Quantum free energy of a crystal with the fluorite structure at T = 1/4

An infinite crystal has lattice vectors (0, 2, 2), (2, 0, 2) and (2, 2, 0), with A of mass 1 at (0, 0, 0) and B of mass 3 at (1, 1, 1), (3, 3, 3). Each pair along a unit vector n has energy ½κ(n·(u − u′))² in its displacements, with κ = 6 at distance √3 and κ = 1 at distance 2. With ħ and Boltzmann's constant 1, bound W, the excess of the quantum over the classical free energy per mode.

Bounds are rounded outwards (lower ones down, upper ones up), and the gaps between them come from the printed numbers.

W is the mean of g = T ln(sinh y/y), y = 2√x, over the eigenvalues x = ω² of D, the matrix of force constants with each row divided by the mass of its site. As a sum of T ln(1 + x/ν²) over Matsubara frequencies ν, g(x) has derivatives of alternating sign. Since (a − b)² ≤ 2a² + 2b² for each spring, x is at most twice the highest ω² of one atom with the rest clamped, so x ≤ 32.

Site A has eight springs of 6 to mass 3, so its own block of D has eigenvalues 16, 16, 16 and it adds to tr D² 3×16² + 8×12 = 864.
Each of the two sites B has four springs of 6 to mass 1 and six springs of 1 to mass 3, so its own block of D has eigenvalues 10/3, 10/3, 10/3 and it adds to tr D² 3×(10/3)² + 4×12 + 6×1/9 = 82.

For k = 0, 1, …, the moments mₖ = ⟨xᵏ⟩ begin 1, 68/9, 1028/9, 163112/81, 8870540/243, 161769256/243, 8869835752/729. The means of (32 − x)xᵏ begin 220/9, 1148/9, 132952/81, 6788212/243, 13565336/27, 6660012824/729.

A Gauss, Radau or Lobatto rule replaces the spectrum by a few weighted nodes with the same moments up to order K, fixing none, one or both ends of x's range as nodes. The others are the roots of a polynomial that is orthogonal under the weight which vanishes at those ends. The rule integrates a Hermite interpolant of g, whose remainder has one sign, so rules with a node at 0 give lower bounds and the others upper bounds.
K = 1: Lobatto gives (55/72) g(0) + (17/72) g(32), so W ≥ 0.483.
   Gauss gives g(68/9), so W ≤ 0.776.
K = 2: Radau gives 0.5002 g(0) + 0.4998 g(257/17), so W ≥ 0.628.
   Radau gives 0.9127 g(287/55) + 0.08727 g(32) ≈ 0.538 + 0.179, so W ≤ 0.717.
K = 3: Lobatto gives 0.4541 g(0) + 0.5181 g(12.87) + 0.02776 g(32) ≈ 0 + 0.584 + 0.057, so W ≥ 0.641.
   Gauss, from the roots of 10413x² − 209718x + 395140, gives 0.6578 g(2.104) + 0.34218 g(18.036) ≈ 0.1874 + 0.4843, so W ≤ 0.672.
K = 4: Radau, from the roots of 889065x² − 18779871x + 46951301, gives 0.1408 g(0) + 0.5287 g(2.898) + 0.33050 g(18.226) ≈ 0 + 0.1963 + 0.4710, so W ≥ 0.6673.
   Radau, from the roots of x² − 19.85x + 36.44, gives 0.6518 g(2.047) + 0.3466 g(17.80) + 0.001589 g(32) ≈ 0.1815 + 0.4863 + 0.0033, so W ≤ 0.6711.

Gaps are relative to the last row's midpoint, W ≈ 0.668, and some odd K are skipped.
K | W ≥ | W ≤ | gap/W
5 | 0.6676 | 0.6692 | 0.24%
6 | 0.66810 | 0.66885 | 0.11%
7 | 0.66819 | 0.66853 | 0.051%
8 | 0.668472 | 0.668518 | 0.0069%
10 | 0.6684829 | 0.6684922 | 0.0014%
12 | 0.6684882 | 0.6684894 | 0.00018%
These rules and 12 exact moments took 1 s. The Wigner–Kirkwood series begins 34/27 − 1028/405 + 2609792/229635 − 2027552/32805 ≈ −51.72, with growing terms. At K = 8, knowing only x ≤ 64 gives W ≤ 0.668521, and having no ceiling W ≤ 0.668524, which multiply the gap by 1.1 and 1.1.

Doubling the mass of every A changes the moments to 1, 44/9, 356/9, 30776/81, 938636/243, …, and K = 12 then gives 0.5108588 ≤ W′ ≤ 0.5108592. The reduced isotopic partition-function ratio r per A has ln r = 9(W − W′)/T, so 5.674644 ≤ ln r ≤ 5.674702, where Bigeleisen and Mayer's first-order formula gives 16.0.